An exciton in a square quantum well

An electron and a hole with m_h/m_e = 4 lie between hard walls at z = 0 and 0.75. With p their relative momentum in the plane and r their distance, H = ½p² − 0.4∂²/∂z_e² − 0.1∂²/∂z_h² − 1/r, in effective atomic units. In the continuum, enclose E, the lowest level with L_z = 0 that is even about the midplane, measured from (8/9)π².

Bounds are rounded outwards (lower ones down, upper ones up), with the costs Δ rounded down, and θ and the lowest K up. Percentages come from the printed bounds, and the one after “at most” is rounded up.

With ρ the distance in the plane, 1/r ≤ 1/ρ gives the two-dimensional level n = 1/2, E ≥ −2.

Subband n is sin(nπz/0.75). The next six pairs of electron and hole subbands of even parity, (1, 3), (2, 2), (1, 5), (2, 4), (3, 1) and (3, 3), cost 8/5, 3, 24/5, 27/5, 32/5 and 8 times (8/9)π² more than the lowest, or at least Δ = 14, 26.3, 42.1, 47.3, 56.1 and 70.1. Hydrogen's ground state gives ⟨1/r⟩ ≤ √(2⟨K⟩) for the whole kinetic energy K. The ratio of that bound to K's excess over the threshold falls as K grows. So in the higher subbands it is greatest at their lowest K, about 22.9, where it's √45.8/14 ≤ θ = 0.49. So 0.51Δ is left after the attraction. Let V(ρ) be the elements of 1/r from the lowest subband, with V₁ the diagonal one. Keeping that subband alone, the planar well of depth V₁ bounds E from above. Completing a square with each higher subband's remaining cost gives the deeper well W = V₁ + ΣV²/(0.51Δ), which bounds it from below. The table shows three of the V. Its W sums five, unrounded, and charges the rest of the variance to the sixth Δ.
ρ | 1/ρ | V₁ | V to (1, 3) | V to (2, 2) | V to (1, 5) | variance of 1/r | W | 0.75/ρ + 0.44
0.03 | 33.3 | 10.7 | −2.2 | 4.3 | −0.046 | 73 | 14.2 | 25.4
0.05 | 20.0 | 8.72 | −1.6 | 3.0 | −0.044 | 28 | 10.3 | 15.4
0.08 | 12.5 | 6.98 | −1.1 | 2.0 | −0.042 | 10 | 7.60 | 9.82
0.1 | 10.0 | 6.19 | −0.87 | 1.6 | −0.039 | 5.9 | 6.56 | 7.94
0.2 | 5.00 | 3.97 | −0.35 | 0.64 | −0.027 | 0.75 | 4.03 | 4.19
0.3 | 3.33 | 2.92 | −0.17 | 0.31 | −0.018 | 0.16 | 2.93 | 2.94
0.5 | 2.00 | 1.88 | −0.057 | 0.10 | −0.0078 | 0.017 | 1.88 | 1.94
0.7 | 1.43 | 1.38 | −0.025 | 0.043 | −0.0038 | 0.0031 | 1.38 | 1.51
1 | 1.00 | 0.983 | −0.0095 | 0.016 | −0.0016 | 4.5e-4 | 0.983 | 1.19
2 | 0.500 | 0.498 | −0.0013 | 0.0022 | −2.3e-4 | 8.4e-6 | 0.498 | 0.815
The last column is proved to exceed W, so E ≥ −0.44 − 0.75²/(2·0.5²) ≥ −1.57. The mean squared separation along z is 0.5625·(1/6 − 1/π²) ≈ 0.0368, so far out V₁ ≈ 1/ρ − 0.0184/ρ³.

Fine staircases put V₁'s level between −1.1676 and −1.1626, so E ≤ −1.1626. All the V² add up to the variance of 1/r in the lowest subband, so W's sum can stop after a few terms, with the remainder charged to the next Δ:
terms | next Δ | lower | gap/binding | seconds
0 | 14 | −1.3555 | 17% | 0.8
1 | 26.3 | −1.2650 | 8.8% | 0.7
2 | 42.1 | −1.2406 | 6.7% | 0.7
3 | 47.3 | −1.2363 | 6.3% | 0.7
5 | 70.1 | −1.2262 | 5.5% | 0.8
So one subband misses at most 5.5% of the binding energy, which is taken at the upper bound. The staircases' own error is 7.9% of the last gap.

The one-subband state has ⟨ρ⟩ ≈ 0.749 and ⟨V₁⟩ ≈ 1.95, and ⟨V²⟩/Δ is 0.083/14 ≈ 0.0059 for (1, 3), 0.29/26.3 ≈ 0.011 for (2, 2), 1.9e-4/42.1 ≈ 4.5e-6 for (1, 5), 0.030/47.3 ≈ 6.3e-4 for (2, 4) and 0.083/56.1 ≈ 0.0015 for (3, 1) (uncertified).

Scaling the width, with each E measured from its own subband:
width | θ | lower | upper | gap/binding
0.225 | 0.15 | −1.58001 | −1.57155 | 0.54%
0.45 | 0.29 | −1.3741 | −1.3504 | 1.8%
0.6 | 0.39 | −1.2861 | −1.2463 | 3.2%
0.75 | 0.49 | −1.2262 | −1.1626 | 5.5%
0.9 | 0.58 | −1.194 | −1.093 | 9.2%